A sum of squares for two coupled anharmonic coordinates

(a) A particle in two dimensions has H = −∇² + V with V = x²y²/4 + 2y⁴ + x² (ħ²/2m = 1). E₀ is its lowest energy. Enclose E₀ between a sum of squares and a Gaussian.
(b) As in (a), with V = x²y²/4 + 2y⁴ + 2x².

Bounds are rounded outwards (lower ones down, upper ones up). Gaps and percentages come from the rounded numbers as printed.

(a) For any real vector field W, H = ΣAᵢ†Aᵢ + U with Aᵢ = ∂ᵢ + Wᵢ and U = V + div W − |W|². So E₀ ≥ min U.

W = (x, y) has div W = 2 and |W|² = x² + y², so
  U = x²y²/4 + 2y⁴ − y² + 2
    = 2(y² − 1/4)² + x²y²/4 + 15/8
and E₀ ≥ 15/8 > 1.87.

W = (x, 4y/3) has div W = 7/3 and |W|² = x² + 16y²/9, so
  U = x²y²/4 + 2y⁴ − 16y²/9 + 7/3
    = 2(y² − 4/9)² + x²y²/4 + 157/81
and E₀ ≥ 157/81 > 1.93.

Upper bound. Let ψ² be Gaussian with variances (α, β) and mean 0, so that its kinetic energy is 1/(4α) + 1/(4β). Here ⟨V⟩ = αβ/4 + 6β² + α. With α = 1/2 and β = 1/4, E₀ ≤ (1/2 + 1) + (1/32 + 3/8 + 1/2) = 77/32 < 2.41.

So 1.93 ≤ E₀ ≤ 2.41, a gap of 20% of the zero-point energy. Numerically (uncertified) E₀ ≈ 2.371. On the same scale the lower bounds 1.87 and 1.93 miss it by 21% and 19%, and the upper by 1.6%.

(b) W = (7x/5, 7y/5) has div W = 14/5 and |W|² = 49x²/25 + 49y²/25, so
  U = x²y²/4 + 2y⁴ + x²/25 − 49y²/25 + 14/5
    = 2(y² − 1/2)² + x²y²/4 + x²/25 + y²/25 + 23/10
and E₀ ≥ 23/10 = 2.3.

Upper bound. Here ⟨V⟩ = αβ/4 + 6β² + 2α. With α = 2/5 and β = 3/10, E₀ ≤ (5/8 + 5/6) + (3/100 + 27/50 + 4/5) = 1697/600 < 2.83.

So 2.30 ≤ E₀ ≤ 2.83, a gap of 19% of the zero-point energy. Numerically (uncertified) E₀ ≈ 2.775. On the same scale the lower bound misses it by 17%, and the upper by 2.0%.